Stability against breakup of d p p K⁻ μ⁻

Five point charges move in continuous three-dimensional space, with H = Σ pᵢ²/2mᵢ + Σᵢ<ⱼ qᵢqⱼ/rᵢⱼ and ħ = 1. Particles 1 to 5 are d, p, p, K⁻, μ⁻, with charges +1, +1, +1, −1, −1 and masses 17.75, 8.88, 8.88, 4.672, 1 in muon masses, so that energies are in muonic hartree. Only Coulomb forces act, and nothing decays. E is the bottom of the spectrum, at zero total momentum, with identical particles symmetric in space. Labels such as 14 name groups of particles. Is there a bound state, and by how much?

All bounds are rounded outwards (lower ones down, upper ones up). Percentages come from the printed numbers and, except the first trial function's, are rounded down.

By the HVZ theorem the continuum starts at the lowest breakup into two fragments. A trial energy proves binding only against lower bounds on those. A fragment with no attraction counts as 0, and a pair with attraction −g/r and ν = 1/mᵢ + 1/mⱼ has −g²/(2ν). Triples are bounded below by a verified local energy (Barta) or by their pairs, and quadruples by a splitting into triples. Upper bounds come from Gaussians or from their own breakups. Rounded outwards:
14 (d K⁻): g = 1, ν = 1/17.75 + 1/4.672, energy [−1.84926, −1.84925]
15 (d μ⁻): g = 1, ν = 1/17.75 + 1, energy [−0.47334, −0.47333]
24 (p K⁻), 34: g = 1, ν = 1/8.88 + 1/4.672, energy [−1.53068, −1.53067]
25 (p μ⁻), 35: g = 1, ν = 1/8.88 + 1, energy [−0.44940, −0.44939]
124 (d p K⁻), 134: [−1.87090, −1.85846], at least 0.49% below its pair 14
125 (d p μ⁻), 135: [−0.51419, −0.51269], at least 8.3% below its pair 15
145 (d K⁻ μ⁻): [−1.85212, −1.84925], not shown to be below its pair 14
234 (p p K⁻): [−1.62970, −1.61800], at least 5.7% below its pair 24
235 (p p μ⁻): [−0.49590, −0.49438], at least 10% below its pair 25
245 (p K⁻ μ⁻), 345: [−1.53344, −1.53067], not shown to be below its pair 24
1234 (d p p K⁻): [−2.51729, −1.85846]
1235 (d p p μ⁻): [−0.79524, −0.51269]
1245 (d p K⁻ μ⁻), 1345: [−2.57739, −2.31785]
2345 (p p K⁻ μ⁻): [−2.33493, −2.07402]

The breakups, up to symmetry, are:
fragments | their charges | energy
235 + 14 | +1, 0 | [−2.34516, −2.34363]
1245 + 3 | 0, +1 | [−2.57739, −2.31785]
124 + 35 | +1, 0 | [−2.32030, −2.30785]
234 + 15 | +1, 0 | [−2.10304, −2.09133]
2345 + 1 | 0, +1 | [−2.33493, −2.07402]
125 + 34 | +1, 0 | [−2.04487, −2.04336]
1234 + 5 | +2, −1 | [−2.51729, −1.85846]
145 + 23 | −1, +2 | [−1.85212, −1.84925]
245 + 13 | −1, +2 | [−1.53344, −1.53067]
1235 + 4 | +2, −1 | [−0.79524, −0.51269]
123 + 45 | +3, −2 | 0
The threshold is in [−2.57739, −2.34363].

A first trial function is exp(−Σ aᵢⱼrᵢⱼ²), with a₁₄ = 3.9, a₁₅ = 0.0026, a₂₄ = a₃₄ = 0.018, a₂₅ = a₃₅ = 0.093 and the rest zero. Its kinetic energy is (3/2)Σaν ≈ (3/2)(3.9 × 0.2704 + 0.0026 × 1.056 + 2 × 0.018 × 0.3267 + 2 × 0.093 × 1.113) ≈ 1.914. Each ⟨1/r⟩ is √(8/(πΩ)), where Ω is the pair's resistance in a network of conductances aᵢⱼ: Ω₁₂ = Ω₁₃ = 30.66, Ω₁₄ = 0.2563, Ω₁₅ = 30.74, Ω₂₃ = 18.02, Ω₂₄ = Ω₃₄ = 30.44, Ω₂₅ = Ω₃₅ = 9.812, Ω₄₅ = 30.52. The potential energy is 2 × 0.2882 − 3.152 − 0.2878 + 0.3759 − 2 × 0.2892 − 2 × 0.5094 + 0.2889 ≈ −3.796. The total, about −1.882, is 27% short of −2.57739.

Sums of such Gaussians, symmetrized and with every aᵢⱼ locally optimized as a random search adds terms, under a growing cap on their widths, give in ball arithmetic the upper bounds U. Margins are relative, and rounded down.
Gaussians | U | margin below −2.57739 | below −2.34363 (no proof) | seconds
1 | −1.973 | −23.5% | −15.9% | 0.1
4 | −2.288 | −11.3% | −2.38% | 0.5
12 | −2.335 | −9.41% | −0.369% | 1.4
35 | −2.36510 | −8.24% | 0.916% | 3.3
100 | −2.37931 | −7.69% | 1.52% | 9.6
300 | −2.38228 | −7.58% | 1.64% | 47

The best U is 0.039 below the fragments' own upper bound, but two upper bounds prove nothing. Binding stays unproved until 1245 + 3 can be shown to lie above −2.38228. A separate splitting of H into triples gives E ≥ −3.6774, so the binding energy is at most 1.34.

In the last trial state (⟨1/r⟩ is rounded so as to raise the energy, and ⟨r⟩ is uncertified):
pairs | qᵢqⱼ | ⟨1/r⟩ | ⟨r⟩ | ⟨r⟩ of the pair alone
12, 13 | +1 | 0.71258 | 2.01 | –
14 | −1 | 3.3085 | 0.484 | 0.406
15 | −1 | 0.65013 | 2.18 | 1.58
23 | +1 | 0.42126 | 2.78 | –
24, 34 | −1 | 0.91293 | 1.97 | 0.490
25, 35 | −1 | 0.72067 | 2.11 | 1.67
45 | +1 | 0.61496 | 2.22 | –